Extending a lower bound as orbitals are added: 6 electrons in 6 orbitals of CrO(CN)₃⁺ with its Cr–O bond stretched to 3.00 Å

CrO(CN)₃⁺, tetrahedral at the metal, with its Cr–O bond stretched from 1.59 to 3.00 Å. Bond lengths in Å: Cr–C3, Cr–C5, Cr–C7 1.97. We keep 6 electrons in 6 delocalized RHF/6-31G orbitals, named by their main parts, and freeze the other 64. Filled in the mean field: 1 = σ(Cr–C3) + σ(Cr–C5) + σ(Cr–C7), 2 = σ(Cr–C3) − σ(Cr–C7), 3 = σ(Cr–C3) − σ(Cr–C5) + σ(Cr–C7). Empty: 4 = σ*(C3–Cr–C7), 5 = σ*(Cr–C5) + d(Cr), 6 = σ*(Cr–C5) − d(Cr).

Let a_p and b_p remove an up and a down electron from orbital p, and E_pq = a_p†a_q + b_p†b_q. Then H = Σ h_pq E_pq + ½ Σ (pq|rs) (E_pq E_rs − δ_qr E_ps) is defined by these rounded integrals, with h_pq = h_qp and (pq|rs) = (qp|rs) = (rs|pq). Any others are set to zero. That can drop small repulsion integrals, apart from their mean field, which we add to h. With that and the rounding, this H is only a model of the active space. Energies are in millihartree.
h11 = −2512, h22 = −2608, h33 = −2607, h44 = −2462, h55 = −2543, h66 = −2555, h14 = −5, h15 = 1, h16 = 1, h24 = 209, h25 = 16, h34 = −19, h35 = 163, h36 = 122, h45 = 3, h46 = −5, h56 = 95
(11|11) = 347, (11|22) = 357, (11|33) = 357, (11|44) = 343, (11|55) = 344, (11|66) = 341, (22|22) = 441, (22|33) = 342, (22|44) = 433, (22|55) = 410, (22|66) = 411, (33|33) = 440, (33|44) = 395, (33|55) = 429, (33|66) = 436, (44|44) = 540, (44|55) = 528, (44|66) = 549, (55|55) = 575, (55|66) = 578, (66|66) = 672
(12|12) = 105, (13|13) = 105, (14|14) = 37, (15|15) = 27, (16|16) = 14, (23|23) = 50, (24|24) = 104, (25|25) = 15, (26|26) = 12, (34|34) = 21, (35|35) = 73, (36|36) = 43, (45|45) = 13, (46|46) = 22, (56|56) = 29
(11|35) = 4, (22|13) = 70, (22|15) = 31, (22|16) = 20, (22|24) = −15, (22|34) = 7, (22|35) = −48, (22|36) = −35, (22|45) = 4, (22|56) = −20, (33|13) = −70, (33|14) = 5, (33|15) = −33, (33|16) = −21, (33|24) = −58, (33|25) = −6, (33|35) = −9, (33|36) = −11, (33|45) = −4, (33|56) = 5, (44|13) = 23, (44|15) = 10, (44|16) = 6, (44|24) = −113, (44|25) = −10, (44|34) = 12, (44|35) = −97, (44|36) = −66, (44|56) = −36, (55|13) = −12, (55|15) = −5, (55|16) = −6, (55|24) = −130, (55|25) = −12, (55|34) = 11, (55|35) = −104, (55|36) = −66, (55|56) = −34, (66|13) = −17, (66|15) = −4, (66|16) = −5, (66|24) = −150, (66|25) = −14, (66|26) = −4, (66|34) = 12, (66|35) = −109, (66|36) = −96, (66|56) = −42
(12|14) = 56, (12|15) = 5, (12|23) = 70, (12|25) = 29, (12|26) = 19, (12|34) = 36, (12|35) = 4, (12|45) = 15, (12|46) = 18, (13|14) = −5, (13|15) = 47, (13|16) = 31, (13|24) = 36, (13|25) = 4, (13|34) = 6, (13|35) = −32, (13|36) = −21, (13|45) = 5, (13|56) = −14, (14|23) = 38, (14|25) = 16, (14|26) = 13, (14|34) = 21, (14|35) = 5, (14|45) = 8, (14|46) = 8, (15|16) = 15, (15|23) = 4, (15|24) = 16, (15|34) = 5, (15|35) = −15, (15|36) = −11, (15|56) = −8, (16|24) = 13, (16|35) = −11, (16|36) = −10, (23|25) = 17, (23|26) = 10, (23|34) = 22, (23|45) = 12, (23|46) = 15, (24|25) = 9, (24|34) = −6, (24|35) = 54, (24|36) = 36, (24|56) = 20, (25|26) = 6, (25|34) = 13, (25|35) = 6, (25|36) = 4, (25|46) = 5, (26|34) = 11, (26|46) = −8, (34|35) = −7, (34|36) = −5, (35|36) = 45, (35|56) = 18, (36|56) = 8

We have numbered the empty orbitals roughly in order of falling occupation, from a preliminary diagonalization of the whole active space. We begin with orbitals 1 to 4, dropping every term of H that has another, and then bring back the others one at a time. H, E₀, the operators and the sums over orbitals always refer to the orbitals kept so far.

E₀ is the lowest energy of this finite-basis H for 6 electrons with total spin 0. ⟨H⟩ is linear in the moments γ_pq = ⟨E_pq⟩ and Γ(pq|rs) = ⟨E_pq E_rs⟩ − δ_qr γ_ps, the spin-free one- and two-electron reduced density matrices (RDMs). As H is real, we can take the state to be real, with γ_pq = γ_qp and Γ(pq|rs) = Γ(rs|pq) = Γ(qp|sr). Minimizing ⟨H⟩ over all values of the moments that meet a chosen set of necessary conditions is a semidefinite program, and gives a lower bound (the variational 2-RDM method, or bootstrap).

Our operators are the excitations E_pq, the triplet excitations M_pq = √6 b_p†a_q, the singlet pairs S_pq = b_q a_p + b_p a_q, the triplet pairs T_pq = √6 a_q a_p, the hole pairs S† and T†, and c_p = √2 a_p and c†. The square roots only clear fractions. Averaging a state over all directions of its spin leaves γ and Γ unchanged, so we always do so, for trial states too. Then γ and Γ determine the averages of our operators' products. Normal ordering gives
⟨E_pq†E_rs⟩ = δ_pr γ_qs + Γ(qp|rs)
⟨M_pq†M_rs⟩ = 3δ_pr γ_qs − Γ(qp|rs) − 2Γ(qs|rp)
⟨S_pq†S_rs⟩ = Γ(pr|qs) + Γ(ps|qr)
⟨T_pq†T_rs⟩ = Γ(pr|qs) − Γ(ps|qr)
For holes, add 2δ_pq w_rs + 2δ_rs w_pq − δ_ps w_rq − δ_rq w_ps to each Γ(pq|rs), where w = δ − γ.

The N-representability conditions that we impose are:
- Sum rules, two for the number of electrons and one for the total spin: Σ γ_pp = 6, Σ_r Γ(pq|rr) = 5γ_pq and Σ_r Γ(pr|rq) = −γ_pq.
- Box bounds: 0 ≤ γ_pp ≤ 2, 0 ≤ Γ(pp|qq) ≤ 4, and any other γ is within ±1 and Γ within ±2.
- ⟨A†A⟩ ≥ 0 for each single operator A above.
- The square O†O has ⟨O†O⟩ ≥ 0 for every real combination O of the operators in a chosen basis, so that their moment matrix ⟨A†B⟩ is positive semidefinite. It has a block for each type of operator, and the constant 1 counts as type E. Complete blocks give the P (S, T), Q (S†, T†) and G (E, M) conditions. With only two holes, as at the start, Q alone would already be exact.

This H is small enough to diagonalize, so we do that first. To make a trial state, we take the main kets of the exact lowest state, and optimize and round their amplitudes. This trial state, which we don't normalize, gives an upper bound. In its kets, pq creates the singlet pair a_p†b_q† + a_q†b_p†, and pp creates a_p†b_p†.
ψ = 50|11 22 33⟩ − 7|11 33 44⟩ − 2|11 24 33⟩ − |11 22 44⟩ + |13 22 44⟩ − |22 33 44⟩
Its energy is U ≈ −10538.623, and its correlation energy, counted from its first ket, is 16.6. The orbitals hold 2.00, 1.96, 2.00 and 0.04 electrons. By the gap we mean U minus the lower bound, and by a gain or loss a rise or fall of the lower bound. We also solve with complete blocks beforehand, and use that bound and E₀ to judge our progress and decide when to stop.

We start with these operators in the basis:
Complete blocks: S, T
The bound is then −11486.

At each step we look for single operators or small groups that would rule out the current minimizer, and shortlist them, mainly by cheap estimates that use ψ. We try each candidate by solving again, and keep the one that raises the bound most per operator. Those that we show or work through are picked afterwards: the winner, and a sample that favours large gains and violations. Choices are made before rounding, and ties or very near ties are broken arbitrarily. Gains, losses and computed bounds follow from the rounded gaps, so a very small gain or loss shows as zero. Moments, matrix entries, weights and other diagnostics are each rounded from unrounded values, so they can disagree in the last digits, or show as zero when small. Numbers are computed in floating point unless they are called proved. Proved bounds are rounded outwards, and the windows between them come from the printed numbers, as do percentages. By the minimizer we mean the optimal moments, taken near their analytic centre if they aren't unique.

In tables, O combines the new operators, and perhaps some already in the basis, so that its square has a negative average at the minimizer.

Steps 1 to 8, showing only what we keep:
step | gap | add | O | ⟨O†O⟩ | in ψ | gain
1 | 947 | S12†, S23† | S12† + S23† | −4.3 | 0 | 309
2 | 638 | S11†, S13†, S22†, S33† | S11† + 0.9 S33† + 0.8 S22† + 0.6 S13† | −12 | 0.1 | 323
3 | 315 | S24† | S11† + S24† | −2.4 | <0.01 | 164
4 | 151.0 | S14† | S14† + 0.8 S23† | −0.83 | 0 | 71.7
5 | 79.3 | S34† | S12† + S34† | −1.2 | 0 | 42.0
6 | 37.3 | T12†, T14† | T12† + T14† | −2.9 | 0 | 26.3
7 | 11.03 | S44† | S22† + 0.2 S44† | −0.10 | 0.014 | 7.88
8 | 3.15 | T34† | T12† − T34† | −1.8 | 0 | 1.73

The dual solution is a certificate: it writes ⟨H⟩ as the bound plus nonnegative terms, such as weighted squares. A term's slack is its value in ψ, so the slacks add up to the gap and show where the bound, or ψ, falls short. In a tight certificate, an operator's square can therefore have a large weight only if the operator nearly annihilates ψ. A certificate's split into squares isn't unique, so squares that we quote in different places can come from different splits. If a square averages to −v at the minimizer, forcing it up to zero should raise the bound by about kv²/2, where k is its stiffness. A new operator often gains more than that, since it allows other squares too. One extra solve gives the stiffness of every square: 1/k = gᵀ(∇²Φ)⁻¹g, where g is the gradient of that average with respect to the independent moments, and Φ = −μ Σ log det is the interior-point solver's barrier, summed over the blocks and scalar inequalities, at the central path's point with μ = gap/200. These estimates can be a poor guide, so we leave them out at steps where box bounds account for much of the gap, and out of a step's table, or its set of worked examples, if that has an estimate far above the gap.

Step 9. The gap is 1.418. We try 23 candidates, and show 8.
Terms with most slack, taking at most one from each block: the square of T24 + 0.11 T34 − 0.04 T13 + 0.04 T23 + … with weight 28 has 0.85; the square of S23† − 0.79 S11† − 0.49 S14† − 0.45 S33† + … with weight 74 has 0.57.
(a) The minimizer has Γ(13|34) = −0.12 (0.00 in ψ; coefficient 12 in ⟨H⟩, counting every term with this moment), γ11 = 2.00, γ14 = 0.02, γ44 = 0.05, Γ(13|31) = −1.99 and Γ(34|43) = −0.04. For O = E31 + E34,
⟨O†O⟩ = [γ11 + Γ(13|31)] + [γ44 + Γ(34|43)] + 2[γ14 + Γ(13|34)] = 0.010 + 0.010 − 0.200 = −0.180, against 0.004 in ψ.
Adding E31 and E34 would give the enlarged matrix the lowest eigenvalue −0.093, whose eigenvector's square has stiffness 32, which suggests a gain of 0.14. They gain 0.135.
(b) The minimizer has Γ(11|34) = 0.23 (0.00 in ψ; coefficient 0 in ⟨H⟩) and Γ(13|41) = −0.19 (0.00 in ψ; coefficient −10 in ⟨H⟩). For A = T13† and B = T14†,
⟨A†A⟩ = 6 − 3γ11 − 3γ33 + Γ(11|33) − Γ(13|31) = 0
⟨A†B⟩ = −3γ34 + Γ(11|34) − Γ(13|41) = 0.33, ⟨B†B⟩ = 6 − 3γ11 − 3γ44 + Γ(11|44) − Γ(14|41) = 0
So O = A − B has ⟨O†O⟩ = −0.66, against 0 in ψ.
Adding T13† would give eigenvalue −0.39 and stiffness 9.3, so we expect 0.71. It gains 0.706.
Gains from other candidates: E13 and E14 → 0.366; M11, M12 and M34 → 0.351; M12, M22 and M34 → 0.356; M13 and M14 → 0.358; T23† → 0.002; T24† → 0.424.
We keep T13†.

With 14 operators added, the gap is 0.712. We stop here to keep the program small. We try removing each operator in turn, and drop 13 that add little. We keep these, with a gap of 0.714:
Complete blocks: S†
Block T: T13, T24, T34
Block T†: all but T23† and T24†

The sum-of-squares certificate for the conditions that we chose, rounded to rational numbers and verified in exact arithmetic, proves E₀ ≥ −10539.338.

With the trial state, we have proved −10539.338 ≤ E₀ ≤ −10538.623, a window of 0.715, or 4.3% of ψ's correlation energy. Our earlier diagonalization gave E₀ ≈ −10538.773, so the lower bound is off by 0.565 and the upper by 0.150.

Now bring back orbital 5, σ*(Cr–C5) + d(Cr). That can lower E₀, so the last lower bound need not hold.

As before, we first diagonalize H, solve with complete blocks, and make a trial state:
ψ = 200|11 22 33⟩ − 25|11 33 44⟩ − 19|11 22 55⟩ − 8|11 22 35⟩ − 8|11 24 35⟩ − 7|11 24 33⟩ − 6|22 33 44⟩ − 5|11 22 44⟩ + 4|11 23 45⟩ − 4|11 33 55⟩ + 4|13 22 44⟩ − 4|22 33 55⟩ − 3|11 33 45⟩ + 3|11 44 55⟩ + 3|12 33 45⟩ − 3|13 22 55⟩ + 2|11 22 45⟩ − 2|11 24 55⟩ − 2|11 35 44⟩
Its energy is U ≈ −10557.833, and its correlation energy, counted from its first ket, is 36. The orbitals hold 2.00, 1.95, 1.97, 0.05 and 0.04 electrons, each rounded separately.

With the basis that we have, the bound is −14935.

No operator in the basis acts on the new orbital yet. So for as long as box bounds account for over 30% of the gap, we try whole classes of operators that do, and keep the class that gains most per operator if it closes at least a fifth of the gap. The gap is 4377.
Terms with most slack: 184(2 − Γ(35|55)) has 366; 136(2 − Γ(35|44)) has 269; 108(2 + Γ(24|53)) has 221.
The off-diagonal moments that lower the minimizer's energy most, relative to ψ, are Γ(24|55) = 2 (0.01 in ψ; coefficient −260 in ⟨H⟩), Γ(35|55) = 2 (0.01 in ψ; coefficient −208 in ⟨H⟩) and Γ(35|44) = 2 (0.01 in ψ; coefficient −194 in ⟨H⟩).
add | gain
E15, E25, E35, E45 | 186
E15, E25, E35, E45, E51, E52, E53, E54, E55 | 943
E51, E52, E53, E54 | 136
M15, M25, M35, M45 | 98
M15, M25, M35, M45, M51, M52, M53, M54, M55 | 835
M51, M52, M53, M54 | 24
S15, S25, S35, S45, S55 | 377
S15†, S25†, S35†, S45†, S55† | 3505
T15, T25, T35, T45 | 211
T15†, T25†, T35†, T45† | 196
We keep S15†, S25†, S35†, S45† and S55†.

The gap is 872.
Terms with most slack: 77(2 + Γ(24|53)) has 157; 80(2 + Γ(24|35)) has 145; 48(2 − Γ(24|55)) has 94.
Off the diagonal, the energy is lowered most by Γ(24|55) = 2 (0.01 in ψ; coefficient −260 in ⟨H⟩), Γ(35|44) = 2 (0.01 in ψ; coefficient −194 in ⟨H⟩) and Γ(12|23) = −2.00 (0.00 in ψ; coefficient 140 in ⟨H⟩).
add | gain
E15, E25, E35, E45 | 183
E15, E25, E35, E45, E51, E52, E53, E54, E55 | 208
E51, E52, E53, E54 | 148
M15, M25, M35, M45 | 76
M15, M25, M35, M45, M51, M52, M53, M54, M55 | 102
M51, M52, M53, M54 | 29
S15, S25, S35, S45, S55 | 3
T15, T25, T35, T45 | 618
T15†, T25†, T35†, T45† | 564
We keep T15, T25, T35 and T45.

The gap is 253.9.
Off the diagonal, the energy is lowered most by Γ(24|35) = −2 (−0.19 in ψ; coefficient 108 in ⟨H⟩), Γ(22|35) = 1.56 (−0.13 in ψ; coefficient −96 in ⟨H⟩), γ24 = −0.36 (−0.05 in ψ; coefficient 418 in ⟨H⟩) and Γ(15|33) = 1.15 (0.00 in ψ; coefficient −66 in ⟨H⟩).
add | gain
E15, E25, E35, E45 | 3.2
E15, E25, E35, E45, E51, E52, E53, E54, E55 | 19.6
E51, E52, E53, E54 | 1.1
M15, M25, M35, M45 | 3.0
M15, M25, M35, M45, M51, M52, M53, M54, M55 | 27.1
M51, M52, M53, M54 | 2.6
S15, S25, S35, S45, S55 | 4.5
T15†, T25†, T35†, T45† | 57.1
We keep T15†, T25†, T35† and T45†.

We try the classes once more, but the one that gains most per operator would close less than a fifth of the gap, so we leave it out.

Step 1. The gap is 196.8. We try 22 candidates, and show 9.
add | O | ⟨O†O⟩ | in ψ | gain
E24, E53 | E24 + 0.6 E53 | −1.7 | 0.54 | 123.6
E34, E52 | E34 − 0.6 E52 | −1.6 | 0.65 | 97.2
E35, E42 | E35 + 0.6 E42 | −1.7 | 0.52 | 124.5
E44, E45, E54 | E45 + E54 − 0.8 E44 | −7.6 | 0.15 | 16.2
E54, E55 | E54 + E55 | −2.6 | 0.11 | 5.0
M44, M45 | M44 + M45 | −7.9 | 0.11 | 5.3
M45, M54 | M45 − M54 | −11 | 0.3 | 13.3
T23 | T45 + 0.5 T23 | −2.6 | 1.2 | 120.2
T23† | T23† + 0.5 T45† | −2.6 | 1.2 | 120.4
We keep T23†. Since T23† puts an electron into the nearly full orbital 3, it nearly annihilates ψ, and its square averages to only 0.012 there. The new certificate has T23† in the square of T23† + 0.2 T45† − 0.18 T34† + 0.13 T25† + …, with weight 101, and its cross terms with T23† supply 41 of the coefficient 108 of Γ(24|35) in ⟨H⟩.

Step 2. The gap is 76.4. We try 22 candidates, and show 6.
Slack in each block or other part of the certificate, leaving out any that rounds to zero: single operators 1, S† 44, T 3, T† 28.
Off the diagonal, the energy is lowered most by Γ(24|35) = −0.82 (−0.19 in ψ; coefficient 108 in ⟨H⟩), γ24 = −0.15 (−0.05 in ψ; coefficient 418 in ⟨H⟩), Γ(24|55) = 0.14 (0.01 in ψ; coefficient −260 in ⟨H⟩) and Γ(24|24) = −0.49 (−0.24 in ψ; coefficient 104 in ⟨H⟩).
add | lowest eigenvector of the enlarged matrix | eigenvalue −v | eigenvector's square in ψ | k | kv²/2 | gain
E24, E35, E42, E53 | 0.6 E24 + 0.6 E35 + 0.3 E42 + 0.3 E53 | −0.52 | 0.18 | 210 | 28 | 34.3
E24, E42, E53 | 0.9 E24 + 0.3 E53 + 0.2 E42 | −0.29 | 0.16 | 430 | 18 | 24.1
E24, E53 | 0.9 E24 + 0.4 E53 | −0.20 | 0.18 | 410 | 8.2 | 11.1
E45, E54 | 0.7 E45 + 0.7 E54 | −1.8 | 0.05 | 20 | 32 | 10.4
M44, M45 | 0.7 M45 + 0.7 M44 | −3.9 | 0.06 | 0.63 | 4.8 | 2.9
S44, S55 | 0.7 S55 + 0.7 S44 | −3.5 | 0.07 | 6.0 | 37 | 10.2
We keep E24, E35, E42 and E53. The new certificate has E53 in the square of E24 + 0.64 E35 + 0.27 E42 + 0.25 E53, with weight 91, and its cross terms with E53 supply 46 of the coefficient 108 of Γ(24|35) in ⟨H⟩.

Step 3. The gap is 42.1. We try 31 candidates, and show 8.
(a) The minimizer has Γ(24|54) = 0.28 (0.00 in ψ; coefficient 0 in ⟨H⟩), γ44 = 0.09, γ55 = 0.07, Γ(24|42) = 0.02 and Γ(45|54) = 0.01. For O = E45 − 0.9 E24,
⟨O†O⟩ = [γ55 + Γ(45|54)] + 0.81[γ44 + Γ(24|42)] − 1.8Γ(24|54) = 0.08 + 0.09 − 0.50 = −0.33, against 0.083 in ψ.
Adding E45 would give eigenvalue −0.32 and stiffness 27, so we expect 1.4. It gains 2.1.
(b) The minimizer has Γ(45|45) = −1.85 (0.01 in ψ; coefficient 13 in ⟨H⟩), Γ(44|44) = 0.05 and Γ(55|55) = 0. For O = S44 + S55,
⟨O†O⟩ = 2Γ(44|44) + 2Γ(55|55) + 4Γ(45|45) = 0.10 + 0.00 − 7.40 = −7.30, against 0.15 in ψ.
Adding S44 and S55 would give eigenvalue −3.7 and stiffness 18, so we expect 123, except that a gain can't exceed the gap. They gain 13.5.
(c) The minimizer has Γ(24|33) = −0.55 (−0.11 in ψ; coefficient −116 in ⟨H⟩). For A = E24, B = E33, C = E42 and D = E53,
⟨A†A⟩ = γ44 + Γ(24|42) = 0.115
⟨A†B⟩ = Γ(24|33) = −0.55, ⟨B†B⟩ = γ33 + Γ(33|33) = 3.84
⟨A†C⟩ = Γ(24|24) = −0.34, ⟨B†C⟩ = Γ(24|33) = −0.55, ⟨C†C⟩ = γ22 + Γ(24|42) = 1.93
⟨A†D⟩ = Γ(24|35) = −0.34, ⟨B†D⟩ = Γ(33|35) = −0.24, ⟨C†D⟩ = Γ(24|53) = 0.10, ⟨D†D⟩ = γ33 + Γ(35|53) = 1.96
So O = A + 0.2B + 0.2C + 0.2D has ⟨O†O⟩ = −0.12, against 0.14 in ψ.
Adding E33 would give eigenvalue −0.18 and stiffness 490, so we expect 7.9. It gains 11.2.
Gains from other candidates: the constant → 10.2; E11 → 10.3; E14 → 1.3; M44 and M45 → 2.3; M45 and M54 → 13.5.
We keep E33. The new certificate has E33 in the square of E24 + 0.8 E35 + 0.23 E42 + 0.09 E33 + …, with weight 101.

Step 4. The gap is 30.9. We try 30 candidates, and show 8.
Slack by part: single operators 0.4, E 1.7, S† 25.2, T 1.4, T† 2.2.
Terms with most slack: the square of S44† + 0.94 S33† + 0.89 S55† + 0.88 S22† + … with weight 3.6 has 19.
Off the diagonal, the energy is lowered most by Γ(24|55) = 0.13 (0.01 in ψ; coefficient −260 in ⟨H⟩), Γ(45|45) = −1.91 (0.01 in ψ; coefficient 13 in ⟨H⟩) and Γ(14|32) = −0.10 (0.00 in ψ; coefficient 76 in ⟨H⟩).
add | O | ⟨O†O⟩ | in ψ | gain
E44, E45, E54 | E45 + E54 − 0.8 E44 | −7.5 | 0.15 | 14.4
E45 | E45 − 0.9 E24 + 0.8 E35 | −0.34 | 0.043 | 0.9
E45, E54 | E45 + E54 | −3.7 | 0.11 | 13.5
E45, E54, E55 | E45 + E54 + 0.8 E55 | −7.6 | 0.14 | 16.7
E55 | E55 − 0.9 E24 | −0.12 | 0.079 | 1.7
M45, M54 | M45 − M54 | −11 | 0.3 | 14.2
S44, S55 | S44 + S55 | −7.6 | 0.15 | 14.0
T24† | T13† − T24† | −0.42 | 0.007 | 0.7
We keep M45 and M54. Since M54 takes an electron from the nearly empty σ*(C3–Cr–C7), it nearly annihilates ψ, and its square averages to only 0.12 there. The new certificate has M54 in the square of M45 − 0.45 M54, with weight 3.2, and its cross terms with M54 supply 8.6 of the coefficient 13 of Γ(45|45) in ⟨H⟩.

Steps 5 to 8, showing only what we keep:
step | gap | add | O | ⟨O†O⟩ | in ψ | gain
5 | 16.70 | 1 | E24 + 0.3 E33 + 0.2 E42 + 0.1 E53 − 0.5 | −0.011 | 0.016 | 3.37
6 | 13.33 | E44, E54, E55 | E54 − 0.7 E44 + 0.7 E55 | −2.6 | 0.10 | 3.76
7 | 9.57 | E25 | E25 − 0.8 E54 | −0.18 | 0.035 | 1.73
8 | 7.84 | E34, E45 | E34 − 0.8 E45 | −0.17 | 0.026 | 1.51

With 28 operators added, the gap is 6.33. We stop here to keep the program small. We try removing each operator in turn, and drop E33, T25, T34, T45 and T45†, which add little. The gap is then 6.47.

The sum-of-squares certificate for the conditions that we chose, rounded to rational numbers and verified in exact arithmetic, proves E₀ ≥ −10564.31.

With the trial state, we have proved −10564.31 ≤ E₀ ≤ −10557.83, a window of 6.48, or 18% of ψ's correlation energy. Our earlier diagonalization gave E₀ ≈ −10558.27, so the lower bound is off by 6.04 and the upper by 0.44.

Now bring back orbital 6, σ*(Cr–C5) − d(Cr).

As before, we first diagonalize H, solve with complete blocks, and make a trial state:
ψ = 200|11 22 33⟩ − 25|11 33 44⟩ − 18|11 22 55⟩ − 11|11 22 56⟩ − 9|11 22 66⟩ − 8|11 22 35⟩ − 7|11 24 33⟩ − 7|11 24 35⟩ − 6|22 33 44⟩ − 5|11 22 44⟩ + 5|11 23 45⟩ − 4|11 22 36⟩ + 4|11 23 46⟩ + 4|13 22 44⟩ − 4|22 33 55⟩ − 3|11 24 36⟩ − 3|11 33 55⟩ + 3|11 44 55⟩ + 3|12 33 45⟩ + 3|12 33 46⟩ − 3|13 22 55⟩ − 3|22 33 56⟩ + 2|11 22 45⟩ − 2|11 33 45⟩ − 2|11 33 66⟩ − 2|11 35 44⟩ + 2|11 44 56⟩ − 2|13 22 56⟩ − 2|13 22 66⟩ − |11 24 55⟩
Its energy is U ≈ −10569.047, and its correlation energy, counted from its first ket, is 47. The orbitals hold 1.99, 1.95, 1.95, 0.05, 0.04 and 0.02 electrons.

With the basis that we have, the bound is −15281.

The gap is 4712.
Slack by part: box bounds 4653, single operators 2, E 27, S† 19, T 2, T† 9.
Terms with most slack: 167(2 − Γ(36|66)) has 334; 90(2 + Γ(35|63)) has 180; 87(2 − Γ(36|44)) has 174.
Off the diagonal, the energy is lowered most by Γ(36|66) = 2 (0.00 in ψ; coefficient −192 in ⟨H⟩), Γ(24|66) = 1.20 (0.00 in ψ; coefficient −300 in ⟨H⟩) and Γ(36|44) = 2 (0.00 in ψ; coefficient −132 in ⟨H⟩).
add | gain
E16, E26, E36, E46, E56 | 1481
E16, E26, E36, E46, E56, E61, E62, E63, E64, E65, E66 | 2868
E61, E62, E63, E64, E65 | 1436
M16, M26, M36, M46, M56 | 165
M16, M26, M36, M46, M56, M61, M62, M63, M64, M65, M66 | 1069
M61, M62, M63, M64, M65 | 96
S16, S26, S36, S46, S56, S66 | 525
S16†, S26†, S36†, S46†, S56†, S66† | 3606
T16, T26, T36, T46, T56 | 146
T16†, T26†, T36†, T46†, T56† | 239
We keep S16†, S26†, S36†, S46†, S56† and S66†.

The gap is 1106.
Slack by part: box bounds 973, single operators 2, E 22, S† 101, T 1, T† 7.
Terms with most slack: 78(2 + Γ(35|56)) has 156; 50(2 + Γ(24|36)) has 95; 42(2 + Γ(24|63)) has 85.
Off the diagonal, the energy is lowered most by Γ(36|55) = 1.97 (0.00 in ψ; coefficient −132 in ⟨H⟩), Γ(36|44) = 1.84 (0.00 in ψ; coefficient −132 in ⟨H⟩), Γ(35|63) = −2 (0.00 in ψ; coefficient 90 in ⟨H⟩) and Γ(24|63) = −2 (0.03 in ψ; coefficient 72 in ⟨H⟩).
add | gain
E16, E26, E36, E46, E56 | 824
E16, E26, E36, E46, E56, E61, E62, E63, E64, E65, E66 | 993
E61, E62, E63, E64, E65 | 721
M16, M26, M36, M46, M56 | 106
M16, M26, M36, M46, M56, M61, M62, M63, M64, M65, M66 | 170
M61, M62, M63, M64, M65 | 15
S16, S26, S36, S46, S56, S66 | 19
T16, T26, T36, T46, T56 | 446
T16†, T26†, T36†, T46†, T56† | 720
We keep E16, E26, E36, E46 and E56.

The gap is 281.5.
Terms with most slack: the square of S66† + 0.72 S33† + 0.7 S55† − 0.63 S36† + … with weight 10 has 64; 28(2 − Γ(13|61)) has 55.
Off the diagonal, the energy is lowered most by Γ(24|66) = 0.76 (0.00 in ψ; coefficient −300 in ⟨H⟩), Γ(22|36) = 2 (−0.06 in ψ; coefficient −70 in ⟨H⟩), Γ(36|66) = 0.56 (0.00 in ψ; coefficient −192 in ⟨H⟩) and Γ(35|66) = 0.48 (0.00 in ψ; coefficient −218 in ⟨H⟩).
add | gain
E61, E62, E63, E64, E65 | 114.9
E61, E62, E63, E64, E65, E66 | 168.7
M16, M26, M36, M46, M56 | 36.6
M16, M26, M36, M46, M56, M61, M62, M63, M64, M65, M66 | 121.9
M61, M62, M63, M64, M65 | 9.4
S16, S26, S36, S46, S56, S66 | 65.6
T16, T26, T36, T46, T56 | 107.8
T16†, T26†, T36†, T46†, T56† | 140.2
We keep E61, E62, E63, E64, E65 and E66.

The gap is 112.8.
add | gain
M16, M26, M36, M46, M56 | 0.7
M16, M26, M36, M46, M56, M61, M62, M63, M64, M65, M66 | 2.1
M61, M62, M63, M64, M65 | 0.2
S16, S26, S36, S46, S56, S66 | 0.4
T16, T26, T36, T46, T56 | 80.8
T16†, T26†, T36†, T46†, T56† | 72.3
We keep T16, T26, T36, T46 and T56.

Steps 1 to 8, showing only what we keep:
step | gap | add | O | ⟨O†O⟩ | in ψ | gain
1 | 32.0 | E23 | E23 + E26 | −1.4 | 0.05 | 13.9
2 | 18.06 | E22 | E16 + 0.4 E22 − 0.8 | −0.095 | 0.013 | 1.73
3 | 16.33 | E15 | E15 − 0.8 E56 | −0.16 | 0.018 | 1.96
4 | 14.37 | E14 | E14 + 0.7 E46 + 0.7 E64 | −0.30 | 0.046 | 1.81
5 | 12.56 | E13 | E13 − E16 + 0.2 E44 | −0.026 | 0.010 | 0.63
6 | 11.93 | E32 | E14 + E32 + 0.7 E54 + 0.5 E64 | −0.043 | 0.019 | 0.53
7 | 11.40 | E41, E43 | E14 + 0.8 E34 + 0.1 E41 + 0.1 E43 | −0.018 | 0.015 | 1.06
8 | 10.34 | E51 | E36 − 0.8 E15 − 0.8 E24 − 0.1 E42 − 0.1 E51 + 0.05 E63 | −0.0058 | 0.018 | 0.53

Step 9. The gap is 9.81. We try 30 candidates.
Off the diagonal, the energy is lowered most by γ24 = −0.060 (−0.046 in ψ; coefficient 418 in ⟨H⟩), Γ(24|24) = −0.28 (−0.24 in ψ; coefficient 104 in ⟨H⟩) and Γ(24|66) = 0.011 (0.002 in ψ; coefficient −300 in ⟨H⟩).
As a check, we then solve for each operator not yet in block E, with these gains: E11 → 0.16; E12 → 0.31; E21 → 0.16; E31 → 0.16; E33 → 0.16; E52 → 0.43.
And for each not yet in block T: T12 → 0.00; T14 → 0.01; T23 → 0.00; T25 → 0.05; T34 → 0.04; T45 → 0.01.
And for each not yet in block T†: T16† → 0.03; T24† → 0.02; T26† → 0.17; T36† → 0.04; T45† → 0.00; T46† → 0.00; T56† → 0.00.
The best of these is also the best of our candidates. We keep E52.

Step 10. The gap is 9.38. We try 29 candidates, and show 10.
Slack by part: single operators 0.1, E 4.7, S† 4.0, T 0.5, T† 0.1.
(a) The minimizer has Γ(46|46) = −0.037 (0.00 in ψ; coefficient 22 in ⟨H⟩), Γ(12|64) = −0.019 (−0.004 in ψ; coefficient 36 in ⟨H⟩), γ22 = 1.942, γ44 = 0.058, γ66 = 0.027, Γ(12|21) = −1.931, Γ(12|46) = −0.014 and Γ(46|64) = 0.009. For O = E12 + 0.8 E46 + 0.5 E64,
⟨O†O⟩ = [γ22 + Γ(12|21)] + 0.64[γ66 + Γ(46|64)] + 0.25[γ44 + Γ(46|64)] + 1.6Γ(12|64) + Γ(12|46) + 0.8Γ(46|46) = 0.011 + 0.023 + 0.017 − 0.030 − 0.014 − 0.030 = −0.023, against 0.025 in ψ.
Adding E12 would give eigenvalue −0.018 and stiffness 1300, so we expect 0.21. It gains 0.34.
(b) The minimizer has Γ(11|24) = −0.125 (−0.092 in ψ; coefficient 0 in ⟨H⟩) and Γ(12|41) = 0.065 (0.046 in ψ; coefficient 112 in ⟨H⟩). For A = T14†, B = T12†, C = T26† and D = T34†,
⟨A†A⟩ = 6 − 3γ11 − 3γ44 + Γ(11|44) − Γ(14|41) = 0.0138
⟨A†B⟩ = −3γ24 + Γ(11|24) − Γ(12|41) = −0.0108, ⟨B†B⟩ = 6 − 3γ11 − 3γ22 + Γ(11|22) − Γ(12|21) = 0.013
⟨A†C⟩ = Γ(12|46) − Γ(16|42) = −0.021, ⟨B†C⟩ = 3γ16 + Γ(12|26) − Γ(16|22) = −0.012, ⟨C†C⟩ = 6 − 3γ22 − 3γ66 + Γ(22|66) − Γ(26|62) = 0.143
⟨A†D⟩ = −3γ13 + Γ(13|44) − Γ(14|43) = −0.015, ⟨B†D⟩ = Γ(13|24) − Γ(14|23) = 0.000, ⟨C†D⟩ = Γ(23|64) − Γ(24|63) = −0.064, ⟨D†D⟩ = 6 − 3γ33 − 3γ44 + Γ(33|44) − Γ(34|43) = 0.14
So O = A + 0.8B + 0.3C + 0.2D has ⟨O†O⟩ = −0.0087, against 0.013 in ψ.
Adding T26† would give eigenvalue −0.011 and stiffness 990, so we expect 0.06. It gains 0.18.
Gains from other candidates: E11 → 0.17; E31 → 0.15; M46 → 0.30; M46 and M64 → 0.42; M56 → 0.03; S22 and S44 → 0.27; S22, S44 and S66 → 0.82; T16† and T24† → 0.20.
We keep E12. The new certificate has E12 in the square of E14 − 0.68 E12 − 0.58 E46 + 0.52 E26 + …, with weight 18, and its cross terms with E12 supply 14 of the coefficient 36 of Γ(12|64) in ⟨H⟩.

Step 11. The gap is 9.04. We try 45 candidates, and show 11.
Terms with most slack: the square of S25† − 0.86 S34† + 0.4 S26† − 0.1 S13† + … with weight 26 has 1.4; the square of E24 + 0.8 E35 + 0.73 E36 − 0.56 E66 + … with weight 95 has 1.4.
(a) The minimizer has Γ(45|45) = −0.020 (0.008 in ψ; coefficient 13 in ⟨H⟩) and Γ(44|55) = 0.041 (0.013 in ψ). For A = M46, B = M45 and C = M54,
⟨A†A⟩ = 3γ66 − 2Γ(44|66) − Γ(46|64) = 0.02
⟨A†B⟩ = 3γ56 − 2Γ(44|56) − Γ(45|64) = 0.064, ⟨B†B⟩ = 3γ55 − 2Γ(44|55) − Γ(45|54) = 0.06
⟨A†C⟩ = −3Γ(45|46) = −0.02, ⟨B†C⟩ = −3Γ(45|45) = 0.06, ⟨C†C⟩ = 3γ44 − 2Γ(44|55) − Γ(45|54) = 0.09
So O = A − 0.9B + 0.6C has ⟨O†O⟩ = −0.10, against 0.072 in ψ.
Adding M46 would give eigenvalue −0.049 and stiffness 96, so we expect 0.12. It gains 0.26.
(b) The minimizer has Γ(56|56) = −0.037 (0.01 in ψ; coefficient 29 in ⟨H⟩), Γ(46|46) = −0.030 (0.004 in ψ; coefficient 22 in ⟨H⟩), Γ(45|45) = −0.020 (0.008 in ψ; coefficient 13 in ⟨H⟩), Γ(33|33) = 1.93, Γ(34|34) = −0.05, Γ(35|35) = −0.20, Γ(36|36) = −0.13, Γ(44|44) = 0.02, Γ(55|55) = 0.02 and Γ(66|66) = 0. For O = S66 + 0.9 S55 + 0.6 S44 + 0.2 S33,
⟨O†O⟩ = 2Γ(66|66) + 1.62Γ(55|55) + 0.72Γ(44|44) + 0.08Γ(33|33) + 3.6Γ(56|56) + 2.4Γ(46|46) + 0.8Γ(36|36) + 2.16Γ(45|45) + 0.72Γ(35|35) + 0.48Γ(34|34) = 0.20 (diagonal) − 0.52 (cross terms) = −0.32, against 0.058 in ψ.
Adding S33, S44, S55 and S66 would give eigenvalue −0.15 and stiffness 82, so we expect 0.92. They gain 1.05.
Gains from other candidates: E21 → 0.13; E33 → 0.23; M56 and M65 → 0.24; S24, S35, S44 and S55 → 0.39; S26 and S34 → 0.04; S35, S44, S55 and S66 → 0.88; S35 and S55 → 0.07; T25 → 0.04; T26† → 0.16.
We keep S33, S44, S55 and S66. To see why S55 and S33 go together, note that S55|11 22 55⟩ = S33|11 22 33⟩. These kets have amplitudes −18 and 200 in ψ, so they cancel in S55 + 0.09 S33. Its square averages to 0.0047 in ψ, against 0.036 for S55 alone. The new certificate has S33 in the square of S66 + 0.67 S55 + 0.58 S44 + 0.14 S33, with weight 8.0.

With 37 operators added, the gap is 7.99. We stop here to keep the program small. We try removing each operator in turn, and drop 14 that add little. We keep these, with a gap of 8.20:
Complete blocks: S†
Block E: all but E11, E21, E31 and E33
Block S: S33, S44, S55, S66
Block T: T24, T35, T36
Block T†: T12†, T14†

The sum-of-squares certificate for the conditions that we chose, rounded to rational numbers and verified in exact arithmetic, proves E₀ ≥ −10577.25. These are some of its main squares:
weight | operator | slack
149 | E24 + 0.43 E35 − 0.36 E66 − 0.27 E55 + … | 1.0
95 | S11† + 0.29 S24† + 0.28 S33† + 0.27 S22† + … | 0.6
86 | E36 + 0.34 E35 − 0.28 E66 + 0.24 E13 + … | 0.5
76 | E35 − 0.31 E13 − 0.18 E44 + 0.13 E65 + … | 0.3
63 | S22† + 0.48 S24† + 0.27 S33† + 0.18 S35† + … | 0.3

With the trial state, we have proved −10577.25 ≤ E₀ ≤ −10569.04, a window of 8.21, or 17% of ψ's correlation energy. Our earlier diagonalization gave E₀ ≈ −10570.14, so the lower bound is off by 7.11 and the upper by 1.10.

Here is a summary, with the gaps that complete blocks would leave, alone and with the T1 and T2 conditions (⟨O†O + OO†⟩ ≥ 0 for every cubic O):
orbitals | operators kept | gap | with P, Q and G | with T1 and T2 too
4 | 17 | 0.714 | 0.150 | 0.150
5 | 40 | 6.47 | 1.342 | 0.480
6 | 63 | 8.20 | 3.04 | 1.271